Order of two Bloch levels at Γ in a tetragonal lattice with space group P4̄2₁m

A particle in the infinite continuum has H = −∇² + V, with

V = −0.8 C₁ + 0.5 C₂ + 0.2 C₃
C₁ = cos z
C₂ = cos x sin z − cos y sin z
C₃ = sin 2x sin y − sin x sin 2y

The coordinates are the phases bᵢ·r of the cell's reciprocal basis, so ∇² = ∂x² + ∂y² + 0.75∂z², with energies in units of ħ²b₁²/2m. Reciprocal vectors G = (h, j, l) have integer entries, and |G|² = h² + j² + 0.75l².

At Bloch vector k = (0, 0, 0), sector A is even under (x, y, z) → (−y + π, −x + π, z), and odd under (y + π, x + π, z). Sector B is odd under (−y + π, −x + π, z) and (x + π, −y + π, −z). Bound their lowest levels, E_A and E_B, and Δ = E_B − E_A.

Bounds are rounded outwards (lower ones down, upper ones up). Percentages and bounds on Δ come from the printed numbers.

Term by term V ≥ −(0.8×1 + 0.5×2 + 0.2×2) = −2.2, and subdividing the cell proves V ≥ v = −1.37.

Sector A has symmetrized waves of kinetic energy 1, 1.75, 1.75, …, of which 17 are needed.

function | kinetic energy t | mean square
f₁ = sin x + sin y | 1 | 1
f₂ = sin x cos z + sin y cos z | 1.75 | 1/2
f₃ = sin(x − y) | 2 | 1/2
f₄ = sin(x − y) sin z | 2.75 | 1/4
f₅ = sin(x − y) cos z | 2.75 | 1/4
f₆ = sin 2x − sin 2y | 4 | 1
f₇ = sin x cos 2z + sin y cos 2z | 4 | 1/2
f₈ = sin 2x sin z − sin 2y sin z | 4.75 | 1/2
f₉ = sin 2x cos z − sin 2y cos z | 4.75 | 1/2
f₁₀ = sin(x − y) sin 2z | 5 | 1/4
f₁₁ = sin 2x sin 2z − sin 2y sin 2z | 7 | 1/2
f₁₂ = sin(2x − 2y) | 8 | 1/2
f₁₃ = sin(2x − 2y) cos z | 8.75 | 1/4
f₁₄ = sin(3x + y) − sin(x + 3y) | 10 | 1
f₁₅ = sin(3x − y) + sin(x − 3y) | 10 | 1
f₁₆ = sin(3x + y) cos z − sin(x + 3y) cos z | 10.75 | 1/2
f₁₇ = sin(3x − y) cos z + sin(x − 3y) cos z | 10.75 | 1/2

C₁f₁ = f₂
C₂f₁ = −f₄ + (1/2) f₈
C₃f₁ = −(1/2) f₃ + (1/2) f₆ − (1/2) f₁₂ − (1/4) f₁₄ + (1/4) f₁₅
Vf₁ = −0.8 f₂ − 0.1 f₃ − 0.5 f₄ + 0.1 f₆ + 0.25 f₈ − 0.1 f₁₂ − 0.05 f₁₄ + 0.05 f₁₅
C₁f₂ = (1/2) f₁ + (1/2) f₇
C₂f₂ = −(1/2) f₁₀ + (1/4) f₁₁
C₃f₂ = −(1/2) f₅ + (1/2) f₉ − (1/2) f₁₃ − (1/4) f₁₆ + (1/4) f₁₇
Vf₂ = −0.4 f₁ − 0.1 f₅ − 0.4 f₇ + 0.1 f₉ − 0.25 f₁₀ + 0.125 f₁₁ − 0.1 f₁₃ − 0.05 f₁₆ + 0.05 f₁₇

So f₁ has energy θ = 1, and squared couplings (after normalization) w₂ = 0.8²/2 = 0.32, w₃ = 0.1²/2 = 0.005, w₄ = 0.5²/4 = 0.0625, w₆ = 0.1² = 0.01, w₈ = 0.25²/2 = 0.03125, w₁₂ = 0.1²/2 = 0.005, w₁₄ = 0.05² = 0.0025 and w₁₅ = 0.05² = 0.0025. Orthogonal to f₁ and f₂, H ≥ t + v ≥ 1.75 − 1.37 = 0.38. So E = 0.379 is a lower bound if the Schur complement of H − E on f₁ and f₂ is nonnegative. Each other function lowers that by at most the product of its couplings over t + v − E, which leaves [[a, b], [b, c]], with
a = 0.621 − 0.005/0.251 − 0.0625/1.001 − 0.01/2.251 − 0.03125/3.001 − 0.005/6.251 − 0.005/8.251 ≥ 0.5223
c = 0.6855 − 0.0025/1.001 − 0.08/2.251 − 0.005/3.001 − 0.015625/3.251 − 0.0078125/5.251 − 0.0025/7.001 − 0.0025/9.001 ≥ 0.6388
b = −0.4
As a > 0 and ac ≥ b², E_A ≥ 0.379. From above, f₁ + u f₂ has energy (1 − 0.8 u + 0.875 u²)/(1 + 0.5 u²), and u = 0.76 gives E_A ≤ 0.697.

Sector B starts at t = 1, 1.75, 4, …, of which seven are needed.

function | t | mean square
g₁ = cos x + cos y | 1 | 1
g₂ = cos x cos z + cos y cos z | 1.75 | 1/2
g₃ = cos x cos 2z + cos y cos 2z | 4 | 1/2
g₄ = cos 2x sin z − cos 2y sin z | 4.75 | 1/2
g₅ = cos 2x sin 2z − cos 2y sin 2z | 7 | 1/2
g₆ = sin 3x sin y − sin x sin 3y | 10 | 1/2
g₇ = sin 3x sin y cos z − sin x sin 3y cos z | 10.75 | 1/4

C₁g₁ = g₂
C₂g₁ = (1/2) g₄
C₃g₁ = (1/2) g₆
Vg₁ = −0.8 g₂ + 0.25 g₄ + 0.1 g₆
C₁g₂ = (1/2) g₁ + (1/2) g₃
C₂g₂ = (1/4) g₅
C₃g₂ = (1/2) g₇
Vg₂ = −0.4 g₁ − 0.4 g₃ + 0.125 g₅ + 0.1 g₇

Here θ = 1, and w₂ = 0.8²/2 = 0.32, w₄ = 0.25²/2 = 0.03125 and w₆ = 0.1²/2 = 0.005. Keeping g₁ and g₂, with E = 0.667 below 4 − 1.37:
a = 0.333 − 0.03125/2.713 − 0.005/7.963 ≥ 0.3208
c = 0.5415 − 0.08/1.963 − 0.0078125/4.963 − 0.0025/8.713 ≥ 0.4988
b = −0.4
As a > 0 and ac ≥ b², E_B ≥ 0.667. From above, g₁ + u g₂ has energy (1 − 0.8 u + 0.875 u²)/(1 + 0.5 u²), and u = 0.76 gives E_B ≤ 0.697.

So far −0.03 ≤ Δ ≤ 0.318, which leaves the order open. Now let P project on a sector's n functions of least kinetic energy, listed above or not. Ritz's upper bound ignores the rest. Schur's lower bound keeps the couplings to them, but lowers V to −1.37 among them. Aronszajn's lowers W = V + 1.37 ≥ 0 to WP(PWP)⁻¹PW, and also bounds the second level, which Temple's inequality needs.

sector | n | Ritz (upper) | Schur | Aronszajn | Temple | (upper − best lower)/splitting | time
A | 1 | 1.00 | 0.02 | 0.20 | no bound | 2295% | 4 ms
A | 3 | 0.70 | 0.51 | 0.56 | no bound | 402% | 3 ms
A | 9 | 0.657 | 0.638 | 0.639 | 0.581 | 52% | 4 ms
A | 21 | 0.6450 | 0.6432 | 0.6432 | 0.6302 | 5.2% | 5 ms
A | 49 | 0.643490 | 0.643460 | 0.643460 | 0.643063 | 0.086% | 10 ms
A | 111 | 0.64346308 | 0.64346297 | 0.64346297 | 0.64346024 | 0.00032% | 28 ms
B | 1 | 1.00 | 0.04 | 0.20 | 0.07 | 2295% | 4 ms
B | 3 | 0.6853 | 0.6757 | 0.6758 | 0.6613 | 27% | 4 ms
B | 7 | 0.6799 | 0.6779 | 0.6780 | 0.6711 | 5.5% | 5 ms
B | 17 | 0.6783230 | 0.6783148 | 0.6783149 | 0.6782512 | 0.023% | 4 ms
B | 38 | 0.67831583 | 0.67831567 | 0.67831567 | 0.67831366 | 0.00046% | 8 ms

Hence 0.03485259 ≤ Δ ≤ 0.03485286, and A is lower. Among all the levels at this k (uncertified), E_A is shared by bands 3 and 4 and E_B is band 5.

First-order perturbation theory gives Δ = 0, missing the splitting. Second order gives 1 − 0.32/0.75 − 0.005/1 − 0.0625/1.75 − 0.01/3 − 0.03125/3.75 − 0.005/7 − 0.005/9 ≈ 0.5197 for A, which is provably too low, by about 355% of |Δ|. For B it gives 1 − 0.32/0.75 − 0.03125/3.75 − 0.005/9 ≈ 0.5644, which is provably too low, by about 327% of |Δ|.

Against E_A ≈ 0.64346, at n = 9 the Ritz value, 0.65647, is 0.01301 too high and the Schur bound, 0.63855, is 0.00491 too low. The omitted part of the state has mean kinetic energy 5.2 and mean potential −0.3 (uncertified), where the bound assumes −1.37. Giving every omitted function the least of their kinetic energies, 4.75, makes the Schur bound 0.63494, which multiplies its error by 1.7. Using the floor −2.2 instead makes the Schur bound 0.63162, which multiplies its error by 2.4.